# A lower bound for every wave function made of electron pairs in fixed orbitals: 6 electrons in 5 orbitals of diaziridine

Diaziridine (CH₄N₂, SMILES C1NN1, with its heavy atoms numbered from the left). Bond lengths in Å: N2–N3 1.45; N3–H7 1.02. We keep 6 electrons in 5 localized RHF/6-31G orbitals, and freeze the other 18. Filled in the mean field: 1 = σ(N3–H7), 2 = σ(N2–N3), 3 = sp(N3). Empty: 4 = σ*(N2–N3), 5 = σ*(N3–H7). Only h_pp and the Coulomb and exchange integrals are kept, as no others matter below.

H = Σ h_pq E_pq + ½ Σ (pq|rs) (E_pq E_rs − δ_qr E_ps), where E_pq = a†_p↑ a_q↑ + a†_p↓ a_q↓. It is defined by these rounded integrals, in units of 10 millihartree, with h_pq = h_qp and (pq|rs) = (qp|rs) = (rs|pq). Any others are zero.
h11 = −352, h22 = −334, h33 = −327, h44 = −257, h55 = −240
(11|11) = 77, (11|22) = 46, (11|33) = 51, (11|44) = 47, (11|55) = 68, (22|22) = 68, (22|33) = 49, (22|44) = 65, (22|55) = 43, (33|33) = 77, (33|44) = 51, (33|55) = 49, (44|44) = 67, (44|55) = 44, (55|55) = 66
(12|12) = 3, (13|13) = 3, (14|14) = 3, (15|15) = 17, (23|23) = 3, (24|24) = 19, (25|25) = 2, (34|34) = 4, (35|35) = 3, (45|45) = 2

Proved bounds are rounded outwards, the gaps between them come from the printed numbers, and a number after “at most” is rounded up. Means, estimates and other approximate numbers below are rounded one at a time, so a list of them can miss its exact total in the last digit, and one that shows as zero may just be small.

Let E be the lowest energy of 6 electrons among states in which each of these orbitals is either empty or doubly occupied (seniority zero). They include perfect pairing, the antisymmetrized geminal power and pair coupled cluster in these orbitals, so a lower bound on E limits the expectation value of H in any of those wave functions.

## Pairs as hard-core bosons

Let b_p = a_p↓ a_p↑ and N_p = b_p†b_p, which is 0 or 1. The b of different orbitals commute, and b_p b_p† = 1 − N_p. On these states
H = Σ_p (2 h_pp + (pp|pp)) N_p + Σ_{p<q} (4 (pp|qq) − 2 K_pq) N_p N_q + Σ_{p<q} K_pq (b_p†b_q + b_q†b_p),
with K_pq = (pq|pq). Count departures from the mean-field state Φ by x_i = 1 − N_i for its filled orbitals and x_a = N_a for its empty ones. Then the first two sums are
D = −1238 + 251 x1 + 232 x2 + 189 x3 + 153 x4 + 182 x5 + 178 x1x2 + 198 x1x3 − 182 x1x4 − 238 x1x5 + 190 x2x3 − 222 x2x4 − 168 x2x5 − 196 x3x4 − 190 x3x5 + 172 x4x5

## A trial state

Moving a pair from i to a raises D by some Δ. If that were the only excitation, it would have the amplitude −t, with t = K/(Δ/2 + √(Δ²/4 + K²)), and would lower the energy by K t. These are the main ones.

| i → a | K | Δ | t | K t |
| --- | --- | --- | --- | --- |
| 1 → 4 | 3 | 222 | 0.014 | 0.04 |
| 1 → 5 | 17 | 195 | 0.0865 | 1.47 |
| 2 → 4 | 19 | 163 | 0.115 | 2.19 |
| 2 → 5 | 2 | 246 | 0.008 | 0.02 |
| 3 → 4 | 4 | 146 | 0.027 | 0.11 |
| 3 → 5 | 3 | 181 | 0.017 | 0.05 |

Tuning the amplitudes numerically for the lowest energy gives
ψ = exp(−0.01 b4†b1 − 0.09 b5†b1 − 0.11 b4†b2 − 0.01 b5†b2 − 0.02 b4†b3 − 0.01 b5†b3) Φ.
Summing exactly over its 10 configurations gives ⟨x⟩ ≈ (0.008, 0.012, 0.000, 0.012, 0.008). D has the mean −1234.363 and the hops −7.439, both rounded up, so E ≤ −1241.80.

## A nearly linear bound on D

The squares will need a positive multiple of each x, so first get rid of most of D's products. They are large, but they are nearly those of the square of the total charge. With y_i = −x_i and y_a = x_a, the sum Σ y is zero, so we may subtract (Σ λ_p y_p)(Σ y). That takes λ_p + λ_q from the coefficient of each y_p y_q, and λ_p from that of x_p, as x² = x. If every y_p y_q had the same coefficient, taking each λ to be half of it would remove them all. In general we tune the λ numerically for the best final bound, together with the bounds on the products that remain. That tuning allows the square of any combination of the b, or of the b†, and not only the simpler squares in the next section. Tuning the λ, with general squares and nothing rounded, reaches a lower bound of about −1241.84 (computed, not proved). With
λ = (93, 85, 105, 89, 83),
D = −1238 + 158 x1 + 147 x2 + 84 x3 + 64 x4 + 99 x5 − 62 x1x5 − 48 x2x4 − 2 x3x4 − 2 x3x5
Drop the positive products. Bound each negative one by its own x, using x_p (1 − x_q) ≥ 0:
−62 x1x5 ≥ −62 x1, −48 x2x4 ≥ −48 x2, −2 x3x4 ≥ −2 x3, −2 x3x5 ≥ −2 x3
That leaves
D ≥ −1238 + 96 x1 + 99 x2 + 80 x3 + 64 x4 + 99 x5

## Squares that vanish to first order

To first order in its amplitudes, a state like ψ is annihilated by B_i = b_i† + Σ_a t_ia b_a† and by B_a = b_a + Σ_i t_ia b_i. Subtract Σ z_p B_p†B_p from H. That removes the hop between i and a exactly if t_ia = K_ia/(z_i + z_a). The squares of the B also contain z_p x_p + r_p (1 − x_p), where r_p = Σ_q z_q t_pq², which we round up, and the r are what lowers the bound. A hop c between two filled or two empty orbitals becomes a square when |c| (x_p + x_q) is added, so that is taken from the x too. The z should be as large as all this allows. Subtracting μ Σ y trades the filled orbitals' coefficients against the empty ones'. The numerically tuned value μ = −5 leaves room for
z = (86.2, 89.4, 69.5, 68.6, 102.9)
B1 = b1† + (3/154.8) b4† + (17/189.1) b5†
B2 = b2† + (19/158) b4† + (2/192.3) b5†
B3 = b3† + (4/138.1) b4† + (3/172.4) b5†
B4 = b4 + (3/154.8) b1 + (19/158) b2 + (4/138.1) b3
B5 = b5 + (17/189.1) b1 + (2/192.3) b2 + (3/172.4) b3

The squares' cross terms also change the hops between two filled or two empty orbitals, to c = K_pq − Σ_s z_s t_ps t_qs. The table below adds up their unrounded sizes for each orbital, and rounds up. The c are about
2.74 for 1–2, 2.80 for 1–3, 2.74 for 2–3, 1.70 for 4–5

| orbital | coefficient of x, with μ | z | r | sizes of its leftover hops | what is left |
| --- | --- | --- | --- | --- | --- |
| 1 | 91 | 86.2 | 0.858 | 5.55 | 0.108 |
| 2 | 94 | 89.4 | 1.004 | 5.49 | 0.114 |
| 3 | 75 | 69.5 | 0.089 | 5.55 | 0.039 |
| 4 | 69 | 68.6 | 1.384 | 1.71 | 0.074 |
| 5 | 104 | 102.9 | 0.728 | 1.71 | 0.118 |

No leftover is negative. Hence E ≥ −1238 − 0.858 − 1.004 − 0.089 − 1.384 − 0.728 = −1242.063.

The lower bound is at most 0.27 below the upper bound. Evaluating each nonnegative part in ψ shows where that slack lies.

| part | slack |
| --- | --- |
| the squares for the filled orbitals | 0.03 |
| the squares for the empty orbitals | 0.03 |
| the squares for the leftover hops | 0.19 |
| the products that were dropped or bounded | 0.01 |
| the leftover terms in x, and rounding | 0.01 |

## Putting the other hops to work

A hop K between two filled or two empty orbitals was paid for by the plain square of b_p + b_q or its adjoint, which doesn't vanish on ψ. Use the square of B_p + B_q instead. It pays for part of the main hops as well, and should win back up to about K Σ_s (t_ps + t_qs)².

| hop | K | estimated gain |
| --- | --- | --- |
| 1–2 | 3 | 0.09 |
| 1–3 | 3 | 0.04 |
| 2–3 | 3 | 0.07 |
| 4–5 | 2 | 0.06 |

Do this for 1–2, 1–3, 2–3 and 4–5. So subtract Σ Z_pq B_p†B_q, where the matrix Z has z on its diagonal and these K off it, and is positive definite. The amplitudes must now solve Σ_j Z_ij t_ja + Σ_b t_ib Z_ba = K_ia, and r_p = Σ t_pq Z_qs t_sp. With μ = −7, take
z = (89.4, 92.5, 72.6, 72, 106.4)
B1 = b1† + 0.0149 b4† + 0.0863 b5†
B2 = b2† + 0.1147 b4† + 0.0074 b5†
B3 = b3† + 0.0248 b4† + 0.0149 b5†
B4 = b4 + 0.0149 b1 + 0.1147 b2 + 0.0248 b3
B5 = b5 + 0.0863 b1 + 0.0074 b2 + 0.0149 b3

The squares' cross terms also change the hops between two filled or two empty orbitals, to c = K_pq − Z_pq − Σ t_ps Z_su t_uq. The table below adds up their unrounded sizes for each orbital, and rounds up. The c are about
−0.21 for 1–2, −0.17 for 1–3, −0.22 for 2–3, −0.26 for 4–5

| orbital | coefficient of x, with μ | z | r | sizes of its leftover hops | what is left |
| --- | --- | --- | --- | --- | --- |
| 1 | 89 | 89.4 | 0.814 | 0.38 | 0.034 |
| 2 | 92 | 92.5 | 0.957 | 0.44 | 0.017 |
| 3 | 73 | 72.6 | 0.07 | 0.39 | 0.08 |
| 4 | 71 | 72 | 1.311 | 0.27 | 0.041 |
| 5 | 106 | 106.4 | 0.7 | 0.27 | 0.03 |

No leftover is negative. Rounding the amplitudes leaves hops between filled and empty orbitals whose sizes add up to at most 0.024. Hence E ≥ −1238 − 0.814 − 0.957 − 0.07 − 1.311 − 0.7 − 0.024 = −1241.876.

The lower bound is at most 0.08 below the upper bound. Evaluating each nonnegative part in ψ shows where that slack lies.

| part | slack |
| --- | --- |
| the squares for the filled orbitals | 0.01 |
| the squares for the empty orbitals | 0.01 |
| the squares for the leftover hops | 0.01 |
| the products that were dropped or bounded | 0.01 |
| the leftover terms in x, and rounding | 0.03 |
| rounding of the total and of the rows above | 0.01 |

## Testing a natural-orbital functional

Piris's functional PNOF7 prescribes the means of x_p x_q and b_p†b_q directly, without a wave function. Pair the orbitals as 1–5 and 2–4, and let φ_p = √(⟨x_p⟩(1 − ⟨x_p⟩)). The two orbitals of a pair are excited together, with ⟨b_i†b_a⟩ = −φ_i. Orbitals of different pairs are excited independently, and yet have ⟨b_p†b_q⟩ = −φ_p φ_q. With ⟨x⟩ = 0.008 and 0.014 for the pairs, which is near its minimum, and 0 for any other orbital, its energy is about −1241.86. That is very close to the proved bound, so we draw no conclusion from it.

## Result

So, rounding outwards, −1241.88 ≤ E ≤ −1241.80 is proved for this Hamiltonian. The window is 0.08 wide (about 0.80 millihartree), against the 3.8 by which the upper bound lies below the mean-field determinant. Diagonalizing in floating point gives E ≈ −1241.82, which isn't part of the proof.

# The same method for 6 electrons in 5 orbitals of diaziridine with its N2–N3 bond stretched to 1.80 Å

Diaziridine (CH₄N₂, SMILES C1NN1, with its heavy atoms numbered from the left), with its N2–N3 bond stretched from 1.45 to 1.80 Å. Bond lengths in Å: N3–H7 1.02. We keep 6 electrons in 5 localized RHF/6-31G orbitals, and freeze the other 18. Filled in the mean field: 1 = σ(N3–H7), 2 = σ(N2–N3), 3 = sp(N3). Empty: 4 = σ*(N2–N3), 5 = σ*(N3–H7). Only h_pp and the Coulomb and exchange integrals are kept, as no others matter below.

H = Σ h_pq E_pq + ½ Σ (pq|rs) (E_pq E_rs − δ_qr E_ps), where E_pq = a†_p↑ a_q↑ + a†_p↓ a_q↓. It is defined by these rounded integrals, in units of 10 millihartree, with h_pq = h_qp and (pq|rs) = (qp|rs) = (rs|pq). Any others are zero.
h11 = −344, h22 = −276, h33 = −321, h44 = −247, h55 = −231
(11|11) = 77, (11|22) = 42, (11|33) = 51, (11|44) = 44, (11|55) = 68, (22|22) = 52, (22|33) = 44, (22|44) = 54, (22|55) = 39, (33|33) = 78, (33|44) = 48, (33|55) = 49, (44|44) = 58, (44|55) = 41, (55|55) = 66
(12|12) = 2, (13|13) = 3, (14|14) = 3, (15|15) = 17, (23|23) = 4, (24|24) = 19, (25|25) = 1, (34|34) = 5, (35|35) = 3, (45|45) = 2

Let E be the lowest energy of 6 electrons among states in which each of these orbitals is either empty or doubly occupied (seniority zero).

## Pairs as hard-core bosons

On these states
H = Σ_p (2 h_pp + (pp|pp)) N_p + Σ_{p<q} (4 (pp|qq) − 2 K_pq) N_p N_q + Σ_{p<q} K_pq (b_p†b_q + b_q†b_p),
with K_pq = (pq|pq). Count departures from the mean-field state Φ by x_i = 1 − N_i for its filled orbitals and x_a = N_a for its empty ones. Then the first two sums are
D = −1145 + 249 x1 + 168 x2 + 198 x3 + 94 x4 + 186 x5 + 164 x1x2 + 198 x1x3 − 170 x1x4 − 238 x1x5 + 168 x2x3 − 178 x2x4 − 154 x2x5 − 182 x3x4 − 190 x3x5 + 160 x4x5

## A trial state

| i → a | K | Δ | t | K t |
| --- | --- | --- | --- | --- |
| 1 → 4 | 3 | 173 | 0.017 | 0.05 |
| 1 → 5 | 17 | 197 | 0.086 | 1.46 |
| 2 → 4 | 19 | 84 | 0.216 | 4.10 |
| 2 → 5 | 1 | 200 | 0.0049999 | 0.00 |
| 3 → 4 | 5 | 110 | 0.045 | 0.23 |
| 3 → 5 | 3 | 194 | 0.015 | 0.05 |

Tuning the amplitudes numerically for the lowest energy gives
ψ = exp(−0.01 b4†b1 − 0.09 b5†b1 − 0.21 b4†b2 − 0.04 b4†b3 − 0.01 b5†b3) Φ.
Summing exactly over its 9 configurations gives ⟨x⟩ ≈ (0.008, 0.042, 0.002, 0.044, 0.008). D has the mean −1139.67 and the hops −11.08, both rounded up, so E ≤ −1150.75.

## A nearly linear bound on D

With y_i = −x_i and y_a = x_a, the sum Σ y is zero, so we may subtract (Σ λ_p y_p)(Σ y). Tuning the λ, with general squares and nothing rounded, reaches a lower bound of about −1150.79 (computed, not proved). With
λ = (98, 66, 102, 72, 88),
D = −1145 + 151 x1 + 102 x2 + 96 x3 + 22 x4 + 98 x5 − 2 x1x3 − 52 x1x5 − 40 x2x4 − 8 x3x4
Drop the positive products. Bound each negative one by its own x, using x_p (1 − x_q) ≥ 0:
−2 x1x3 ≥ −2 x3, −52 x1x5 ≥ −32 x1 − 20 x5, −40 x2x4 ≥ −40 x2, −8 x3x4 ≥ −8 x3
That leaves
D ≥ −1145 + 119 x1 + 62 x2 + 86 x3 + 22 x4 + 78 x5

## Squares that vanish to first order

Subtract Σ z_p B_p†B_p from H. That removes the hop between i and a exactly if t_ia = K_ia/(z_i + z_a). The numerically tuned value μ = −18 leaves room for
z = (97.2, 40.9, 61.7, 40.6, 95)
B1 = b1† + (3/137.8) b4† + (17/192.2) b5†
B2 = b2† + (19/81.5) b4† + (1/135.9) b5†
B3 = b3† + (5/102.3) b4† + (3/156.7) b5†
B4 = b4 + (3/137.8) b1 + (19/81.5) b2 + (5/102.3) b3
B5 = b5 + (17/192.2) b1 + (1/135.9) b2 + (3/156.7) b3

The squares' cross terms also change the hops between two filled or two empty orbitals, to c = K_pq − Σ_s z_s t_ps t_qs. The table below adds up their unrounded sizes for each orbital, and rounds up. The c are about
1.73 for 1–2, 2.80 for 1–3, 3.52 for 2–3, 1.68 for 4–5

| orbital | coefficient of x, with μ | z | r | sizes of its leftover hops | what is left |
| --- | --- | --- | --- | --- | --- |
| 1 | 101 | 97.2 | 0.763 | 4.53 | 0.033 |
| 2 | 44 | 40.9 | 2.212 | 5.26 | 0.052 |
| 3 | 68 | 61.7 | 0.132 | 6.32 | 0.112 |
| 4 | 40 | 40.6 | 2.417 | 1.69 | 0.127 |
| 5 | 96 | 95 | 0.786 | 1.69 | 0.096 |

No leftover is negative. Hence E ≥ −1145 − 0.763 − 2.212 − 0.132 − 2.417 − 0.786 = −1151.31.

The lower bound is at most 0.56 below the upper bound.

| part | slack |
| --- | --- |
| the squares for the filled orbitals | 0.05 |
| the squares for the empty orbitals | 0.06 |
| the squares for the leftover hops | 0.43 |
| the products that were dropped or bounded | 0.01 |
| the leftover terms in x, and rounding | 0.01 |

## Putting the other hops to work

A hop K between two filled or two empty orbitals was paid for by the plain square of b_p + b_q or its adjoint, which doesn't vanish on ψ. Use the square of B_p + B_q instead.

| hop | K | estimated gain |
| --- | --- | --- |
| 1–2 | 2 | 0.15 |
| 1–3 | 3 | 0.05 |
| 2–3 | 4 | 0.32 |
| 4–5 | 2 | 0.15 |

Do this for 1–2, 1–3, 2–3 and 4–5. So subtract Σ Z_pq B_p†B_q, where the matrix Z has z on its diagonal and these K off it, and is positive definite. The amplitudes must now solve Σ_j Z_ij t_ja + Σ_b t_ib Z_ba = K_ia, and r_p = Σ t_pq Z_qs t_sp. With μ = −20, take
z = (99.3, 43.4, 65.5, 43.9, 98.4)
B1 = b1† + 0.016 b4† + 0.0856 b5†
B2 = b2† + 0.2155 b4† + 0.0023 b5†
B3 = b3† + 0.0371 b4† + 0.0162 b5†
B4 = b4 + 0.016 b1 + 0.2155 b2 + 0.0371 b3
B5 = b5 + 0.0856 b1 + 0.0023 b2 + 0.0162 b3

The squares' cross terms also change the hops between two filled or two empty orbitals, to c = K_pq − Z_pq − Σ t_ps Z_su t_uq. The table below adds up their unrounded sizes for each orbital, and rounds up. The c are about
−0.21 for 1–2, −0.17 for 1–3, −0.36 for 2–3, −0.26 for 4–5

| orbital | coefficient of x, with μ | z | r | sizes of its leftover hops | what is left |
| --- | --- | --- | --- | --- | --- |
| 1 | 99 | 99.3 | 0.738 | 0.38 | 0.058 |
| 2 | 42 | 43.4 | 2.042 | 0.57 | 0.072 |
| 3 | 66 | 65.5 | 0.089 | 0.54 | 0.049 |
| 4 | 42 | 43.9 | 2.213 | 0.26 | 0.053 |
| 5 | 98 | 98.4 | 0.755 | 0.26 | 0.095 |

No leftover is negative. Rounding the amplitudes leaves hops between filled and empty orbitals whose sizes add up to at most 0.028. Hence E ≥ −1145 − 0.738 − 2.042 − 0.089 − 2.213 − 0.755 − 0.028 = −1150.865.

The lower bound is at most 0.12 below the upper bound.

| part | slack |
| --- | --- |
| the squares for the filled orbitals | 0.01 |
| the squares for the empty orbitals | 0.02 |
| the squares for the leftover hops | 0.03 |
| the products that were dropped or bounded | 0.01 |
| the leftover terms in x, and rounding | 0.04 |
| rounding of the total and of the rows above | 0.01 |

## Testing a natural-orbital functional

Piris's functional PNOF7 prescribes the means of x_p x_q and b_p†b_q directly, without a wave function. Pair the orbitals as 1–5 and 2–4, and let φ_p = √(⟨x_p⟩(1 − ⟨x_p⟩)). With ⟨x⟩ = 0.009 and 0.048 for the pairs, which is near its minimum, and 0 for any other orbital, its energy is about −1150.85. That is very close to the proved bound, so we draw no conclusion from it.

## Result

So, rounding outwards, −1150.87 ≤ E ≤ −1150.75 is proved for this Hamiltonian. The window is 0.12 wide (about 1.2 millihartree), against the 5.75 by which the upper bound lies below the mean-field determinant. Diagonalizing in floating point gives E ≈ −1150.76, which isn't part of the proof.

# The same method for 6 electrons in 5 orbitals of diaziridine with its N2–N3 bond stretched to 2.20 Å

Diaziridine (CH₄N₂, SMILES C1NN1, with its heavy atoms numbered from the left), with its N2–N3 bond stretched from 1.45 to 2.20 Å. Bond lengths in Å: C–N2, C–N3 1.46; N3–H7 1.02. We keep 6 electrons in 5 localized RHF/6-31G orbitals, and freeze the other 18. Filled in the mean field: 1 = σ(N3–H7), 2 = σ(C–N2–N3), 3 = sp(N3). Empty: 4 = σ*(N2–N3), 5 = σ*(N3–H7). Only h_pp and the Coulomb and exchange integrals are kept, as no others matter below.

H = Σ h_pq E_pq + ½ Σ (pq|rs) (E_pq E_rs − δ_qr E_ps), where E_pq = a†_p↑ a_q↑ + a†_p↓ a_q↓. It is defined by these rounded integrals, in units of 10 millihartree, with h_pq = h_qp and (pq|rs) = (qp|rs) = (rs|pq). Any others are zero.
h11 = −334, h22 = −278, h33 = −315, h44 = −239, h55 = −226
(11|11) = 76, (11|22) = 38, (11|33) = 51, (11|44) = 41, (11|55) = 68, (22|22) = 53, (22|33) = 40, (22|44) = 46, (22|55) = 35, (33|33) = 78, (33|44) = 45, (33|55) = 49, (44|44) = 52, (44|55) = 38, (55|55) = 66
(12|12) = 2, (13|13) = 3, (14|14) = 3, (15|15) = 17, (23|23) = 2, (24|24) = 14, (25|25) = 1, (34|34) = 4, (35|35) = 3, (45|45) = 2

Let E be the lowest energy of 6 electrons among states in which each of these orbitals is either empty or doubly occupied (seniority zero).

## Pairs as hard-core bosons

On these states
H = Σ_p (2 h_pp + (pp|pp)) N_p + Σ_{p<q} (4 (pp|qq) − 2 K_pq) N_p N_q + Σ_{p<q} K_pq (b_p†b_q + b_q†b_p),
with K_pq = (pq|pq). Count departures from the mean-field state Φ by x_i = 1 − N_i for its filled orbitals and x_a = N_a for its empty ones. Then the first two sums are
D = −1145 + 246 x1 + 199 x2 + 198 x3 + 60 x4 + 180 x5 + 148 x1x2 + 198 x1x3 − 158 x1x4 − 238 x1x5 + 156 x2x3 − 156 x2x4 − 138 x2x5 − 172 x3x4 − 190 x3x5 + 148 x4x5

## A trial state

| i → a | K | Δ | t | K t |
| --- | --- | --- | --- | --- |
| 1 → 4 | 3 | 148 | 0.020 | 0.06 |
| 1 → 5 | 17 | 188 | 0.0897 | 1.52 |
| 2 → 4 | 14 | 103 | 0.1335 | 1.87 |
| 2 → 5 | 1 | 241 | 0.004 | 0.00 |
| 3 → 4 | 4 | 86 | 0.0464 | 0.19 |
| 3 → 5 | 3 | 188 | 0.016 | 0.05 |

Tuning the amplitudes numerically for the lowest energy gives
ψ = exp(−0.02 b4†b1 − 0.09 b5†b1 − 0.13 b4†b2 − 0.04 b4†b3 − 0.01 b5†b3) Φ.
Summing exactly over its 9 configurations gives ⟨x⟩ ≈ (0.008, 0.017, 0.002, 0.019, 0.008). D has the mean −1141.57 and the hops −7.04, both rounded up, so E ≤ −1148.61.

## A nearly linear bound on D

With y_i = −x_i and y_a = x_a, the sum Σ y is zero, so we may subtract (Σ λ_p y_p)(Σ y). Tuning the λ, with general squares and nothing rounded, reaches a lower bound of about −1148.66 (computed, not proved). With
λ = (96, 52, 104, 62, 86),
D = −1145 + 150 x1 + 147 x2 + 94 x3 − 2 x4 + 94 x5 − 2 x1x3 − 56 x1x5 − 42 x2x4 − 6 x3x4
Drop the positive products. Bound each negative one by its own x, using x_p (1 − x_q) ≥ 0:
−2 x1x3 ≥ −2 x3, −56 x1x5 ≥ −19 x1 − 37 x5, −42 x2x4 ≥ −42 x2, −6 x3x4 ≥ −6 x3
That leaves
D ≥ −1145 + 131 x1 + 105 x2 + 86 x3 − 2 x4 + 57 x5

## Squares that vanish to first order

Subtract Σ z_p B_p†B_p from H. That removes the hop between i and a exactly if t_ia = K_ia/(z_i + z_a). The numerically tuned value μ = −42 leaves room for
z = (85.2, 60.2, 39.6, 39.5, 98)
B1 = b1† + (3/124.7) b4† + (17/183.2) b5†
B2 = b2† + (14/99.7) b4† + (1/158.2) b5†
B3 = b3† + (4/79.1) b4† + (3/137.6) b5†
B4 = b4 + (3/124.7) b1 + (14/99.7) b2 + (4/79.1) b3
B5 = b5 + (17/183.2) b1 + (1/158.2) b2 + (3/137.6) b3

The squares' cross terms also change the hops between two filled or two empty orbitals, to c = K_pq − Σ_s z_s t_ps t_qs. The table below adds up their unrounded sizes for each orbital, and rounds up. The c are about
1.81 for 1–2, 2.75 for 1–3, 1.71 for 2–3, 1.71 for 4–5

| orbital | coefficient of x, with μ | z | r | sizes of its leftover hops | what is left |
| --- | --- | --- | --- | --- | --- |
| 1 | 89 | 85.2 | 0.867 | 4.57 | 0.097 |
| 2 | 63 | 60.2 | 0.783 | 3.52 | 0.063 |
| 3 | 44 | 39.6 | 0.148 | 4.46 | 0.088 |
| 4 | 40 | 39.5 | 1.338 | 1.72 | 0.118 |
| 5 | 99 | 98 | 0.755 | 1.72 | 0.035 |

No leftover is negative. Hence E ≥ −1145 − 0.867 − 0.783 − 0.148 − 1.338 − 0.755 = −1148.891.

The lower bound is at most 0.29 below the upper bound.

| part | slack |
| --- | --- |
| the squares for the filled orbitals | 0.02 |
| the squares for the empty orbitals | 0.04 |
| the squares for the leftover hops | 0.19 |
| the products that were dropped or bounded | 0.01 |
| the leftover terms in x, and rounding | 0.01 |
| rounding of the total and of the rows above | 0.02 |

## Putting the other hops to work

A hop K between two filled or two empty orbitals was paid for by the plain square of b_p + b_q or its adjoint, which doesn't vanish on ψ. Use the square of B_p + B_q instead.

| hop | K | estimated gain |
| --- | --- | --- |
| 1–2 | 2 | 0.07 |
| 1–3 | 3 | 0.06 |
| 2–3 | 2 | 0.07 |
| 4–5 | 2 | 0.08 |

Do this for 1–2, 1–3, 2–3 and 4–5. So subtract Σ Z_pq B_p†B_q, where the matrix Z has z on its diagonal and these K off it, and is positive definite. The amplitudes must now solve Σ_j Z_ij t_ja + Σ_b t_ib Z_ba = K_ia, and r_p = Σ t_pq Z_qs t_sp. With μ = −43, take
z = (88.4, 62.3, 42.6, 41.9, 100.4)
B1 = b1† + 0.0186 b4† + 0.0895 b5†
B2 = b2† + 0.1331 b4† + 0.0032 b5†
B3 = b3† + 0.0431 b4† + 0.0185 b5†
B4 = b4 + 0.0186 b1 + 0.1331 b2 + 0.0431 b3
B5 = b5 + 0.0895 b1 + 0.0032 b2 + 0.0185 b3

The squares' cross terms also change the hops between two filled or two empty orbitals, to c = K_pq − Z_pq − Σ t_ps Z_su t_uq. The table below adds up their unrounded sizes for each orbital, and rounds up. The c are about
−0.16 for 1–2, −0.21 for 1–3, −0.25 for 2–3, −0.25 for 4–5

| orbital | coefficient of x, with μ | z | r | sizes of its leftover hops | what is left |
| --- | --- | --- | --- | --- | --- |
| 1 | 88 | 88.4 | 0.826 | 0.37 | 0.056 |
| 2 | 62 | 62.3 | 0.746 | 0.41 | 0.036 |
| 3 | 43 | 42.6 | 0.116 | 0.46 | 0.056 |
| 4 | 41 | 41.9 | 1.252 | 0.25 | 0.102 |
| 5 | 100 | 100.4 | 0.735 | 0.25 | 0.085 |

No leftover is negative. Rounding the amplitudes leaves hops between filled and empty orbitals whose sizes add up to at most 0.017. Hence E ≥ −1145 − 0.826 − 0.746 − 0.116 − 1.252 − 0.735 − 0.017 = −1148.692.

The lower bound is at most 0.09 below the upper bound.

| part | slack |
| --- | --- |
| the squares for the filled orbitals | 0.01 |
| the squares for the empty orbitals | 0.02 |
| the squares for the leftover hops | 0.01 |
| the products that were dropped or bounded | 0.01 |
| the leftover terms in x, and rounding | 0.02 |
| rounding of the total and of the rows above | 0.02 |

## Testing a natural-orbital functional

Piris's functional PNOF7 prescribes the means of x_p x_q and b_p†b_q directly, without a wave function. Pair the orbitals as 1–5 and 2–4, and let φ_p = √(⟨x_p⟩(1 − ⟨x_p⟩)). With ⟨x⟩ = 0.009 and 0.019 for the pairs, which is near its minimum, and 0 for any other orbital, its energy is about −1148.59. That is above the proved bound, so this test doesn't rule these means out.

## Result

So, rounding outwards, −1148.70 ≤ E ≤ −1148.61 is proved for this Hamiltonian. The window is 0.09 wide (about 0.90 millihartree), against the 3.61 by which the upper bound lies below the mean-field determinant. Diagonalizing in floating point gives E ≈ −1148.63, which isn't part of the proof.